Zero-point energy of ⁸⁵Rb²⁸Si from local energies

The ⁴Σ⁻ state of ⁸⁵Rb²⁸Si, not rotating and with electron spin ignored, is modelled in cm⁻¹ on the whole line by

H = −0.7383 d²/dx² + V, V = 10600y² + 100y³ + 800y⁴, y = 1 − e⁻ˣ < 1.

Here x = 0.96(r − 3.215) for a bond length r in Å, and the reduced mass 21.043 u gives the kinetic coefficient K = 0.7383. V was fitted to CCSD(T)/def2-TZVPP energies from 2.90 to 3.80 Å (rms error 1 cm⁻¹ about its unrounded minimum) and made to keep a single well outside that range; the rounded numbers define H.

Enclose the lowest eigenvalue E₀, and test the spectroscopic formulas for ⁸⁵Rb²⁸Si against it. All claims are about this model, not about experiment.

Bounds, including any figure marked "at least", are rounded outwards (lower ones down, upper ones up). Slacks and percentages come from the printed numbers.

Expanding, V = 10600(x² − 0.9906x³ + 0.6447x⁴ + …). Perturbation theory then gives levels Y₀₀ + ωₑ(v + ½) − ωₑxₑ(v + ½)², with ωₑ = 2√(0.7383·10600) = 176.929138, ωₑxₑ = 0.644394 and Dunham's constant Y₀₀ = 0.020010.

A Morse curve D(y − η)² has levels (2v + 1)√(KD)(1 − η) − K(v + ½)². With D = 10604 and η = −2.1×10⁻⁵, V minus that curve is about −4.676×10⁻⁶ − 0.4454y − 4y² + 100y³ + 800y⁴, which is at least −0.016 (lowest at y = 0.042). So

E₀ ≥ √(0.7383·10604)·1.000021 − 0.7383/4 − 0.016 ≥ 88.282.

For A = d/dx + W(y), H = K A†A + U with U = V − KW² + K(1 − y)dW/dy, so E₀ ≥ min U. A linear W repeats the Morse comparison. A term wy² in W would cancel the 100y³ at w ≈ 0.565, and keeps U bounded below for |w| < √(800/0.7383) = 32.9. Take

W = −0.4953 + 119.86y + 0.56y²,
U ≈ 88.3115 − 0.004935y − 7.145y² + 0.8882y³ + 799.8y⁴.

U has minima 88.2956 at y = −0.067 and 88.2955 at y = 0.067, so E₀ ≥ 88.295. That removes 31% of the Morse bound's slack. It is still 0.028 under the best upper bound below, 88.3233248. In an uncertified grid solution the discarded K⟨A†A⟩ accounts for 2.3×10⁻⁵ cm⁻¹, and the rest is the mean of U above the bound.

From above, take φ = exp(−119.5x − 120e⁻ˣ). Integrating by parts, 240⟨yⁿ⁺¹⟩ = (1 − n)⟨yⁿ⟩ + n⟨yⁿ⁻¹⟩, so ⟨y⟩ = 0.004167, ⟨y²⟩ = 0.00416666667, ⟨y³⟩ = 1.7361×10⁻⁵ and ⟨y⁴⟩ = 5.19387×10⁻⁵. The kinetic energy is 0.7383·119.5/2, and

E₀ ≤ ⟨H⟩ ≈ 44.1134250 + 44.1666667 + 0.0017361 + 0.0415509, at most 88.323379.

The local energy Hφ/φ ≈ 88.411 − 31.52y² + 100y³ + 800y⁴ has variance σ² = 0.017877. Also V ≥ 10600y² − 0.1, which puts E₁ above 263.6. Temple's inequality, E₀ ≥ ⟨H⟩ − σ²/(E₁ − ⟨H⟩), then lowers ⟨H⟩ by 0.017877/(263.6 − 88.323379) ≈ 0.0001020, to E₀ ≥ 88.323276.

Now multiply φ by a polynomial F(y). Any positive ψ gives Barta's bound E₀ ≥ min Hψ/ψ, which is the factorization with W = −ψ′/ψ; a linear program chooses F for it. Temple's bound uses the F of lowest energy (Ritz's). Each slack is the distance below 88.3233248, relative to the anharmonic shift |E₀ − ωₑ/2| = 0.141.

degree ≤ | Barta | slack | Temple | slack | Ritz (upper) | time
0 | 87.62 | 499% | 88.323276 | 0.035% | 88.323379 | 100 ms
2 | 88.288 | 25% | 88.323299 | 0.018% | 88.323336 | 400 ms
4 | 88.293 | 22% | 88.3233242 | 0.00043% | 88.3233249 | 500 ms
6 | 88.32237 | 0.68% | 88.3233247 | 7.1×10⁻⁵% | 88.3233248 | 800 ms
8 | 88.323298 | 0.019% | 88.3233247 | 7.1×10⁻⁵% | 88.3233248 | 2.4 s

Barta's certificate for degree ≤ 6 is F = 1 − 0.004383y + 0.06028y² − 0.1368y³ − 1.238y⁴ − 0.84y⁵ + 1.16y⁶. Its local energy dips to 88.322443 at y = −0.128, 88.322377 at y = −0.011 and 88.322379 at y = 0.098, while φ has an rms width of 0.064 in y. Sturm's theorem shows that neither F nor (H − 88.32237)(Fφ)/φ has a root with y ≤ 1.

Barta's bound passes Temple's for φ alone at degree 8. For ⁸⁵Rb²⁸Si the best enclosure is 88.3233247 ≤ E₀ ≤ 88.3233248 cm⁻¹. Hence ωₑ/2 = 88.465 is too high by at least 0.14, ωₑ/2 − ωₑxₑ/4 = 88.3035 is too low by at least 0.019 and ωₑ/2 − ωₑxₑ/4 + Y₀₀ = 88.323481 is too high by at least 0.00015.

Gaps and ratios use the printed bounds unless stated. Intermediate decimals and uncertified values are each rounded from full precision. The final lower bound is the table's at degree 6, and the worked certificates are lower rungs.